17 free fermions in a floor plan of eleven rectangles

A · · B C
D E F G H
I · J K ·

The lettered columns are 1, 1, 2, 1 and 2 wide, and the rows, from the top, 1, 2 and 1 high. Spinless fermions fill the lowest 17 levels λₙ of the continuum −∇² in their union, which has hard walls. Bound each level and the total energy. How evenly do they spread?

Bounds are rounded outwards (lower ones down, upper ones up). Gaps and percentages come from the printed bounds.

With area 22, the Li–Yau bound on the sum is 2π×17²/22 ≥ 82.53. Cutting the region into rectangles, and freeing each side that isn't entirely wall, lowers every level. A rectangle's levels are π² times the sum of (half-waves/length)² along x and y:

piece | size | hard on | levels/π²
A | 1×1 | left, right, top | too high: 1 + (1/2)² = 5/4
BGK | 1×4 | bottom, top | 0 + (1/4)² = 1/16; 0 + (1/2)² = 1/4; 0 + (3/4)² = 9/16; 0 + 1 = 1; too high: 1 + (1/4)² = 17/16
CH | 2×3 | right, bottom, top | (1/4)² + (1/3)² = 25/144; (1/4)² + (2/3)² = 73/144; (3/4)² + (1/3)² = 97/144; (3/4)² + (2/3)² = 145/144; too high: (1/4)² + 1 = 17/16
D | 1×2 | left | (1/2)² + 0 = 1/4; (1/2)² + (1/2)² = 1/2; too high: (1/2)² + 1 = 5/4
E | 1×2 | bottom, top | 0 + (1/2)² = 1/4; 0 + 1 = 1; too high: 1 + (1/2)² = 5/4
FJ | 2×3 | bottom, top | 0 + (1/3)² = 1/9; (1/2)² + (1/3)² = 13/36; 0 + (2/3)² = 4/9; (1/2)² + (2/3)² = 25/36; 0 + 1 = 1; too high: 1 + (1/3)² = 10/9
I | 1×1 | left, right, bottom | too high: 1 + (1/2)² = 5/4

Hard partitions raise every level:

piece | size | levels/π²
A, I | 1×1 | too high: 1 + 1 = 2
BCGH | 3×3 | (1/3)² + (1/3)² = 2/9; (1/3)² + (2/3)² = 5/9; (2/3)² + (1/3)² = 5/9; (2/3)² + (2/3)² = 8/9; (1/3)² + 1 = 10/9; 1 + (1/3)² = 10/9; (2/3)² + 1 = 13/9; 1 + (2/3)² = 13/9; too high: (1/3)² + (4/3)² = 17/9
DEF | 4×2 | (1/4)² + (1/2)² = 5/16; (1/2)² + (1/2)² = 1/2; (3/4)² + (1/2)² = 13/16; (1/4)² + 1 = 17/16; (1/2)² + 1 = 5/4; 1 + (1/2)² = 5/4; (3/4)² + 1 = 25/16; too high: (5/4)² + (1/2)² = 29/16
JK | 3×1 | (1/3)² + 1 = 10/9; (2/3)² + 1 = 13/9; too high: 1 + 1 = 2

Crouzeix–Raviart levels μₙ on triangles of diameter at most h give 1/λₙ ≤ 1/μₙ + (0.1893h)² (Liu). This proves λ₂₀ ≥ 14.9, which lets the Lehmann–Goerisch method turn 19 piecewise polynomial Ritz functions into lower bounds. Level by level, there are four lower bounds and two upper ones:

n | ≥ cut | ≥ enclosing 7×4 box | ≥ Liu | ≥ Lehmann | ≤ Ritz | ≤ partitioned
1 | 0.61 | 0.81 | 1.50 | 1.5231 | 1.5232 | 2.20
2 | 1.09 | 1.42 | 2.25 | 2.2726 | 2.2727 | 3.09
3 | 1.71 | 2.42 | 3.28 | 3.3117 | 3.3118 | 4.94
4 | 2.46 | 2.66 | 4.44 | 4.4864 | 4.4865 | 5.49
5 | 2.46 | 3.27 | 4.92 | 4.9785 | 4.9787 | 5.49
6 | 2.46 | 3.83 | 5.47 | 5.5294 | 5.5295 | 8.02
7 | 3.56 | 4.28 | 6.39 | 6.4660 | 6.4661 | 8.78
8 | 4.38 | 5.65 | 7.13 | 7.2293 | 7.2295 | 10.49
9 | 4.93 | 5.69 | 8.52 | 8.6565 | 8.6567 | 10.97
10 | 5.00 | 5.75 | 9.03 | 9.1939 | 9.1941 | 10.97
11 | 5.55 | 6.35 | 9.23 | 9.4371 | 9.4374 | 10.97
12 | 6.64 | 7.36 | 10.23 | 10.4235 | 10.4240 | 12.34
13 | 6.85 | 7.50 | 10.50 | 10.7109 | 10.7114 | 12.34
14 | 9.86 | 7.86 | 11.07 | 11.2809 | 11.2814 | 14.26
15 | 9.86 | 8.77 | 11.98 | 12.2272 | 12.2285 | 14.26
16 | 9.86 | 9.71 | 12.59 | 12.8409 | 12.8421 | 14.26
17 | 9.93 | 10.07 | 13.02 | 13.3183 | 13.3210 | 15.43

Below, bracketing sums the cut and partitioned columns, and the finer Liu row and the last row sum theirs. The other rows are separate runs. Rows with a polynomial degree use Lehmann–Goerisch and Ritz, on meshes that are plain or graded towards the re-entrant corners. Liu's totals are compared with the last upper bound.

method | size | total ≥ | total ≤ | gap/upper | time
bracketing | 7 and 5 pieces | 87 | 165 | 47% | –
Liu, h = 0.71 | 346 edges | 107.0 | – | 20% | 40 ms
Liu, h = 0.18 | 5848 edges | 131.5 | – | 1.8% | 0.6 s
degree 2 | 99 functions | no bound, as Ritz value 19 is 17.05 | 143.7 | – | 6 ms
degree 3 | 241 functions | 123 | 136 | 9.6% | 20 ms
degree 3, graded | 769 functions | 129.7 | 134.5 | 3.6% | 50 ms
degree 5, graded | 3711 functions | 133.8862 | 133.8946 | 0.0063% | 0.2 s

A uniform gas would have 0.773 particles per unit area. The trial determinant has these densities, uncertified and rounded one by one:

0.29    ·    · 0.56 0.73
0.80 0.80 0.96 1.05 0.81
0.27    · 0.72 0.58    ·